Error bounds on the dipole moment μ_z of H₃CCu

H₃CCu has C–Cu in that order along the threefold axis z, and one H in the yz plane. It has C–H = 1.10 Å, C–Cu = 1.90 Å and ∠HCCu = 109°. Ĥ is the Coulomb Hamiltonian of 8 electrons (30 more are frozen) in 8 orbitals: 8a₁² 5e⁴ 9a₁² of Hartree–Fock (RHF) in def2-TZVP, and the span of their 4 most occupied MP2 natural virtuals. Its rounded integrals define a finite-basis problem, not the continuum one. Energies are in mEh, with totals counted from E(RHF) = −1678.520 Eh. The Fock levels are 8a₁ −490 (88% on Cu), 5e −469 (51% on Cu), 9a₁ −307 (61% on C), 10a₁ 352 (67% on Cu), 6e 988 and 11a₁ 1453. Percentages are uncertified weights of orbitals on sets of like atoms and, below, of vectors in excitations i → a of the RHF determinant (only the largest are listed).

ψ is the lowest of 924 ¹A′ states (in Cs), and A is the dipole moment μ_z, Σqz over all charges q, about the centre of nuclear charge (in D). Operators are projected on these states. Enclose ⟨A⟩ in ψ from the means E, a and standard deviations σ, Δ of Ĥ, A in trial states φ: Ritz vectors in the Hartree–Fock determinant's Krylov spaces. A sharp floor under the second level may be used. Bounds are rounded outwards. Widths are taken from the printed bounds; other table entries, intermediate steps and diagnostics use unrounded values.

As an exception, ratios quoted in the text come from the printed numbers. Bounds on sin θ and the margin after ± are rounded up, and the worst-case cos θ down.

The one-electron matrix of A has the rounded eigenvalues −2.28, −1.11, 0.73 (×2), 0.77, 3.66 (×2), 6.78, and the frozen electrons add −11.48. Filling the unrounded ones from either end with 4 pairs gives A₋ = −15.4 ≤ A ≤ A₊ = 18.3. Shell by shell, RHF gives −11.483 (frozen electrons) − 2×1.058 (8a₁) + 4×2.647 (5e) + 2×3.329 (9a₁) ≈ 3.65. The determinant's Δ² = 2×2.70² (9a₁ → 10a₁) + 4×1.39² (5e → 6e) + 2×1.42² (8a₁ → 10a₁) + 2×0.945² (9a₁ → 11a₁) + … ≈ 5.32², and its σ² = 368² is 22% 8a₁ 5e → 6e 11a₁, 17% 5e² → 6e² and 14% 8a₁ 5e → 10a₁ 6e. The second ¹A′ level (46% 9a₁ → 10a₁), rounded down, is β = 319. A verified Cholesky factorization of Ĥ − β plus a rank-one term proves that only ψ lies below it (this step needs the whole matrix, and is not timed below).

Write ψ = φ cos θ + χ sin θ, with χ ⊥ φ. Any admixture of levels above β adds to the spread of φ's energy, so (Temple, Eckart) tan θ ≤ σ/(β − E), which for Krylov 2 is 125.0/(319 + 48.1): at worst, sin θ = 0.3224 and cos θ = 0.9466. If B ⪰ 0 has mean b in φ, Cauchy–Schwarz gives ⟨B⟩ ≥ ⟨ψ|B|φ⟩²/b ≥ (b cos θ − Δ sin θ)²/b for a positive bracket (Weinhold). Here a = 3.65 and Δ = 4.983. For B = A + 15.4 the bracket is 19.05×0.9466 − 4.983×0.3224 = 16.43, so ⟨A⟩ ≥ −15.4 + 16.43²/19.05 ≈ −1.3. For B = 18.3 − A the bracket is 14.65×0.9466 − 4.983×0.3224 = 12.26, so ⟨A⟩ ≤ 18.3 − 12.26²/14.65 ≈ 8.1. Without Δ, the bound a ± (A₊ − A₋) sin θ = 3.65 ± 10.9 is 2.3 times as wide.

The same steps for each trial state, with the milliseconds taken to find it, give:
φ | dimension | ms | E | σ | a | Δ | sin θ ≤ | lower | upper
RHF | 1 | <0.1 | 0.0 | 368 | 3.65 | 5.32 | 0.756 | −11.7 | 16.2
Krylov 2 | 2 | 0.8 | −48.1 | 125 | 3.65 | 4.98 | 0.323 | −1.3 | 8.1
Krylov 4 | 4 | 2 | −56.1 | 58.5 | 3.60 | 4.75 | 0.155 | 1.7 | 5.4
Krylov 6 | 6 | 2 | −57.3 | 21.6 | 3.57 | 4.72 | 0.0574 | 2.9 | 4.2
Krylov 8 | 8 | 3 | −57.5 | 9.09 | 3.55 | 4.72 | 0.0242 | 3.31 | 3.79
Krylov 12 | 12 | 5 | −57.5 | 2.38 | 3.52 | 4.73 | 0.00632 | 3.45 | 3.58
Krylov 16 | 16 | 6 | −57.5 | 0.334 | 3.515 | 4.73 | 0.000887 | 3.506 | 3.524

The RHF value, 3.6481, is first excluded by Krylov 12, and Krylov 16 proves that correlation in this space lowers ⟨A⟩ by 0.124 to 0.143 D. ⟨A⟩ is positive, as Krylov 4 is the first to prove. The width at Krylov 16 is 14% of 0.133, the distance from RHF's 3.648 to the uncertified true 3.515.

Diagonalization (uncertified) gives E₀ = −57.54 and ⟨A⟩ = 3.5151, and locates the slack. For some of the trial states, the table compares the bound on sin θ that an exact E₀ would allow with the true value, and then shows what the error χ is made of and how much it changes ⟨A⟩:
φ | E − E₀ | Eckart's √((E − E₀)/(β − E₀)) | true sin θ | χ | unsigned cosine of χ and (A − a)φ | linear term, sin 2θ ⟨χ, Aφ⟩ | ⟨A⟩ − a
Krylov 2 | 9.4 | 0.16 | 0.099 | 76% doubles | 0.11 | −0.10 | −0.13
Krylov 4 | 1.4 | 0.062 | 0.040 | 61% singles | 0.23 | −0.087 | −0.084
Krylov 6 | 0.23 | 0.025 | 0.019 | 94% singles | 0.29 | −0.053 | −0.052
Krylov 8 | 0.071 | 0.014 | 0.012 | 85% singles | 0.29 | −0.034 | −0.034
Krylov 12 | 0.0027 | 0.0027 | 0.0017 | 78% doubles | 0.17 | −0.0028 | −0.0028

At Krylov 4, the bound on sin θ is 3.9 times the truth: it allows for an error only 377 above E₀, while the root-mean-square excitation is 1480.

With Krylov 16's sin θ ≤ 0.000887, other observables are bounded too:
observable | range | RHF | a | Δ | lower | upper
C–H midpoint density, the density of all electrons halfway between those nuclei, averaged over the 3 such bonds (in a₀⁻³) | [0.179, 0.294] | 0.2818 | 0.281275 | 0.0141 | 0.281249 | 0.281301
spatial extent, Σr² over the 8 active electrons, about the centre of nuclear charge (in a₀²) | [32.7, 87.5] | 58.687 | 58.916 | 7.63 | 58.902 | 58.930

Varying C–Cu, with new orbitals, Krylov 16 gives:
C–Cu | β − E | σ | sin θ ≤ | range | a | Δ | lower | upper
1.90 Å | 377 | 0.334 | 0.000887 | [−15.4, 18.3] | 3.515 | 4.73 | 3.506 | 3.524
2.10 Å | 339 | 0.492 | 0.00145 | [−18.9, 18.1] | 3.820 | 4.74 | 3.806 | 3.834
2.30 Å | 314 | 0.386 | 0.00123 | [−21.4, 23.1] | 4.059 | 5.15 | 4.046 | 4.072

So ⟨A⟩ rises at each step from 1.90 Å to 2.30 Å.